The one-dimensional soft-Coulomb model of [H–Li–H]²⁺

Three electrons on a continuous line repel by w(r) = 1/√(r² + 1), in atomic units. Fixed nuclei of charges 1, 3 and 1 at x = −2.25, 0.25 and 2.25 attract each with v(x) = −1/√((x + 2.25)² + 1) − 3/√((x − 0.25)² + 1) − 1/√((x − 2.25)² + 1). E is the lowest doublet, and E′ the second doublet. Nuclear repulsion is not included.

Bounds, including those on v, orbital energies and Onsager's cost, are rounded outwards (lower ones down, upper ones up). Gaps and the percentage recovered come from the printed numbers.

Cutting the line at ±10 with Neumann conditions can only lower E, and v ≥ −0.516 outside. With one, two or three electrons out there, their repulsion dropped and the rest bounded as below, the energy is at least −5.666 − 0.516 = −6.182, −3.210 − 2 × 0.516 = −4.242 or −3 × 0.516 = −1.548. So a lower bound for |x| < 10 holds on the whole line, up to −6.182.

At the nuclei, v(−2.25) = −1 − 3/√7.25 − 1/√21.25 = −2.331, v(0.25) = −1/√7.25 − 3 − 1/√5 = −3.819 and v(2.25) = −1/√21.25 − 3/√5 − 1 = −2.559. Inside the cuts, orbitals 1 to 6 have energies of at least −3.210, −2.371, −1.908, −1.447, −1.077, −0.832. Dropping w gives E ≥ −2 × 3.210 − 2.371 = −8.791.

Onsager: w is positive definite, so the three electrons with countercharges 0.6, 1.6 and 0.7 at −2.25, 0.25 and 2.25 have energy ≥ 0, self-terms included. In place of their repulsion, v becomes −0.4/√((x + 2.25)² + 1) − 1.4/√((x − 0.25)² + 1) − 0.3/√((x − 2.25)² + 1), at a cost of ½(3 + 0.6² + 1.6² + 0.7²)w(0) + 1.12w(2) + 0.96w(2.5) + 0.42w(4.5) ≤ 4.154. The new levels inside the cuts give E ≥ −2 × 1.301 − 0.817 − 4.154 = −7.573, recovering 69% of w's effect (about 1.77).

A preliminary trial state gives E ≤ −7.01. Bazley's inequality w ≥ P[P(w + c)⁻¹P]⁻¹P − c holds for any projection P and shift c > 0. If P keeps the orbital products with energy under the cutoff −7.01 + 3c, all others stay at or above −7.01, and a finite matrix gives the bound. Projected singly, the pairs in the orbitals (1,1,2), even or odd under exchange, would trade means for harmonic means:
pair | number | ⟨w⟩ | 1/⟨1/(w + 0.15)⟩ − 0.15
(1,1) even | 1 | 0.777 | 0.730
(1,2) odd | 1.5 | 0.601 − 0.094 ≈ 0.507 | 0.468
(1,2) even | 0.5 | 0.601 + 0.094 ≈ 0.695 | 0.631
First order is about −8.791 + 0.777 + 1.5 × 0.507 + 0.5 × 0.695 ≈ −6.906. The cutoff −6.56 keeps 20 doublets and gives −7.035. The best trial state's main configurations in the first eight orbitals have these uncertified weights.
orbitals | energy | in that matrix's lowest state | in the best trial state
(1,1,2) | −2 × 3.210 − 2.371 = −8.791 | 0.8836 | 0.8751
(1,1,4) | −2 × 3.210 − 1.447 = −7.867 | 0.0618 | 0.0650
(1,2,3) | −3.210 − 2.371 − 1.908 = −7.489 | 0.0388 | 0.0419
(1,1,3) | −2 × 3.210 − 1.908 = −8.328 | 0.0149 | 0.0156
(2,2,4) | −2 × 2.371 − 1.447 = −6.189 | left out | 0.0005
(1,2,5) | −3.210 − 2.371 − 1.077 = −6.658 | 0.0002 | 0.0003
(1,1,6) | −2 × 3.210 − 0.832 = −7.252 | 0.0002 | 0.0002
all others | – | 0.0005 | 0.0014

Rayleigh–Ritz with walls at ±10 gives upper bounds, and gaps are relative to w's effect, 1.77.
c | cutoff | Neumann states | lower | upper | gap | time
0.15 | −6.56 | 20 | −7.035 | −7.014 | 1.2% | 30 ms
0.5 | −5.51 | 55 | −7.0231 | −7.0167 | 0.36% | 40 ms
1 | −4.01 | 194 | −7.0195 | −7.0178 | 0.096% | 60 ms
2 | −1.01 | 973 | −7.01848 | −7.01824 | 0.014% | 0.46 s
At the fixed cutoff −4.01, c = 0.05 gives −7.0222, c = 0.5 gives −7.0203, c = 1 gives −7.0195 and c = 1.1 gives only the omitted states' −4.01 − 3 × 1.1 = −7.31. Altogether −7.01848 ≤ E ≤ −7.01824.

The same method encloses the other state.
state | bound without w (inside the cuts) | main orbitals and weight | lower | upper | minus E
second doublet | −8.328 | (1,1,3), 85% | −6.72439 | −6.72414 | [0.29385, 0.29434]

Moving the three nuclei gives:
spacings | nuclear repulsion | that plus E | E′ − E
1.5, 1 | 3w(1) + 3w(1.5) + w(2.5) = 4.1568 | [−3.80516, −3.80481] | [0.51029, 0.51142]
2, 1.5 | 3w(1.5) + 3w(2) + w(3.5) = 3.2805 | [−4.18978, −4.18912] | [0.40752, 0.40885]
2.5, 2 | 3w(2) + 3w(2.5) + w(4.5) = 2.672743 | [−4.34574, −4.34549] | [0.29385, 0.29434]
3, 2.5 | 3w(2.5) + 3w(3) + w(5.5) = 2.2417 | [−4.39563, −4.39511] | [0.19495, 0.19717]
4, 3.5 | 3w(3.5) + 3w(4) + w(7.5) = 1.6839 | [−4.4056, −4.4041] | [0.0728, 0.0759]
The total falls at each step outwards.